Two-sided Dirac bounds for a quark with scalar confinement

In the continuum in three dimensions (ħ = c = 1, unit mass), the radial Dirac equations are G′ + κG/r = (1 + S + E − V)F and F′ − κF/r = (1 + S − E + V)G, with V = −0.3/r and S = 2r^(3/2). The less singular solution is taken at r = 0. Bound the lowest level above −1 for κ = −1, κ = −2 and κ = 1. Errors are relative to E.

Bounds are rounded outwards (lower ones down, upper ones up). Errors come from the printed numbers.

Eliminating F shows that Q = ∫[(G′ + κG/r)²/(1 + S + E − V) + (1 + S − E + V)G²] dr vanishes on an eigenfunction. Its denominator is positive for E > −1, as V ≤ S. Completing the square with any guess y(r) for −F/G gives Q ≥ ∫(1 + y²)(L − E)G² dr, where L = V + ((1 + S)(1 − y²) + y′ − 2κy/r)/(1 + y²). So E ≥ inf L. Since Q falls as E rises, any G with Q < 0 at a trial energy puts a level below it (Talman's minimax). Averages are taken in G². From a simple start, and with coefficients from convex optimization, each step adds the term that does best and can be rounded and proved in interval arithmetic, with near ties going to the shorter formula. A few of the others, picked by rank, are compared with it, using unrounded and uncertified optima. The tables give L at a few radii, the lower bound's error, and the time to round and prove it. Errors are measured from the middle of a validated node count's interval.

Take κ = −1.
1. With y = 0.4, L = V + (0.84(1 + S) + 0.8/r)/1.16 ≥ 2.01, tightest at r ≈ 0.50.
2. Adding r/(4 + r²) removes 97% of the error. That gain would be 91% as large with e^(−r) and 34% with r/(0.2 + r). With y = 0.158 + 1.914r/(4 + r²), y′ + 2y/r = 0.316/r + 1.914(12 + r²)/(4 + r²)² and L ≥ 2.3474, tightest at r ≈ 0.25 and 0.81.
3. Adding e^(−0.5r) removes 54% of the error. That gain would be 51% as large with r/(2 + r) and 5.7% with r/√(0.01 + r²). With y = 0.6 + 1.09r/(4 + r²) − 0.441e^(−0.5r), y′ + 2y/r = 1.2/r + 1.09(12 + r²)/(4 + r²)² + 0.2205(r − 4)e^(−0.5r)/r and L ≥ 2.3522, tightest at r ≈ 0.36 and 0.98.
4. Adding r/√(1 + r²) removes 78% of the error. That gain would be 93% as large with r/(1 + r²) and 51% with r/(0.5 + r). With y = 0.75 + 0.46r/(4 + r²) − 0.59646e^(−0.5r) + 0.10047r/√(1 + r²), y′ + 2y/r = 1.5/r + 0.46(12 + r²)/(4 + r²)² + 0.29823(r − 4)e^(−0.5r)/r + 0.10047(3 + 2r²)/(1 + r²)^(3/2) and L ≥ 2.3554, tightest at r ≈ 0.44 and 0.94.
A node count gives 2.356295 < E < 2.356296.
step | L(0.1) | L(0.34) | L(0.61) | L(0.93) | L(1) | error | time
1 | 4.67 | 2.16 | 2.05 | 2.44 | 2.56 | 15% | 20 ms
2 | 2.3801 | 2.3500 | 2.3514 | 2.3508 | 2.3569 | 0.38% | 0.1 s
3 | 2.4177 | 2.3524 | 2.3553 | 2.3526 | 2.3525 | 0.17% | 0.2 s
4 | 2.3739 | 2.35587 | 2.35560 | 2.35541 | 2.35545 | 0.038% | 0.4 s
G = r e^(−2.4r) has ⟨V + S⟩ ≈ 0.3861 and ⟨2.4²/(3.49 + S − V)⟩ ≈ 1.1034, whose sum is below 1.49, so E ≤ 2.49 (5.7%). G = r e^(−5.69√(r² + 2.25)) has ⟨V + S⟩ ≈ 0.413563 and ⟨(5.69r/√(2.25 + r²))²/(3.3643 + S − V)⟩ ≈ 0.950640, whose sum is below 1.3643, so E ≤ 2.3643 (0.34%). The Schrödinger equation gives about 3.526, rest mass included, which these bounds exclude even without the node count.

Take κ = −2.
1. With y = 0.4, L = V + (0.84(1 + S) + 1.6/r)/1.16 ≥ 3.1, tightest at r ≈ 0.76.
2. Adding r/√(4 + r²) removes 96% of the error. That gain would be 94% as large with r/(4 + r²). With y = 0.12 + 0.781r/√(4 + r²), y′ + 4y/r = 0.48/r + 3.124(5 + r²)/(4 + r²)^(3/2) and L ≥ 3.377, tightest at r ≈ 0.69.
3. Adding r/(1 + r²) removes 92% of the error. That gain would be 99.6% as large with e^(−r). With y = 0.083 + 0.786r/√(4 + r²) + 0.0672r/(1 + r²), y′ + 4y/r = 0.332/r + 3.144(5 + r²)/(4 + r²)^(3/2) + 0.0672(5 + 3r²)/(1 + r²)² and L ≥ 3.38798, tightest at r ≈ 0.51 and 1.1.
A node count gives 3.388898 < E < 3.388899.
step | L(0.3) | L(0.57) | L(0.84) | L(1.2) | L(2) | error | time
1 | 4.56 | 3.24 | 3.12 | 3.53 | 5.36 | 8.5% | 10 ms
2 | 3.525 | 3.382 | 3.380 | 3.386 | 3.384 | 0.35% | 0.1 s
3 | 3.39581 | 3.38809 | 3.38844 | 3.38827 | 3.4321 | 0.027% | 0.2 s
G = r² e^(−2.9r) has ⟨V + S⟩ ≈ 1.2825 and ⟨2.9²/(4.56 + S − V)⟩ ≈ 1.2757, whose sum is below 2.56, so E ≤ 3.56 (5.0%). G = r² e^(−1.59r²) has ⟨V + S⟩ ≈ 1.2081600 and ⟨(3.18r)²/(4.3898 + S − V)⟩ ≈ 1.1816373, whose sum is below 2.3898, so E ≤ 3.3898 (0.027%).

Take κ = 1.
1. With y = −0.4, L = V + (0.84(1 + S) + 0.8/r)/1.16 ≥ 2.01, tightest at r ≈ 0.50.
2. Adding 1/(0.2 + r) removes 97% of the error. That gain would be 96% as large with e^(−2r). With y = 0.98 − 1.16/(0.2 + r), y′ − 2y/r = −1.96/r + 5.8(2 + 15r)/(r(1 + 5r)²) and L ≥ 3.46, tightest at r ≈ 0.23 and 0.85.
3. Adding r/(4 + r²) removes 46% of the error. That gain would be 97% as large with e^(−r). With y = 0.7 − 1.038/(0.2 + r) + 0.95r/(4 + r²), y′ − 2y/r = −1.4/r + 5.19(2 + 15r)/(r(1 + 5r)²) − 0.95(4 + 3r²)/(4 + r²)² and L ≥ 3.48, tightest at r ≈ 0.96.
A node count gives 3.5037 < E < 3.5038.
step | L(0.1) | L(0.42) | L(0.74) | L(1.1) | L(2) | error | time
1 | 4.67 | 2.05 | 2.17 | 2.75 | 5.02 | 43% | 10 ms
2 | 3.732 | 3.511 | 3.470 | 3.507 | 4.065 | 1.2% | 0.1 s
3 | 4.022 | 3.487 | 3.491 | 3.487 | 3.928 | 0.68% | 0.2 s
G = r² e^(−3.1r) has ⟨V + S⟩ ≈ 1.0890 and ⟨(3/r − 3.1)²/(4.62 + S − V)⟩ ≈ 1.5210, whose sum is below 2.62, so E ≤ 3.62 (3.3%). G = r² e^(−8.88√(r² + 6.25)) has ⟨V + S⟩ ≈ 1.15575 and ⟨(3/r − 8.88r/√(6.25 + r²))²/(4.516 + S − V)⟩ ≈ 1.35971, whose sum is below 2.516, so E ≤ 3.516 (0.35%).

Without the node counts, the best bounds above put E(−2) − E(−1) between 1.023 and 1.035, and E(1) − E(−2) between 0.090 and 0.129, which fixes the sign of this spin–orbit splitting.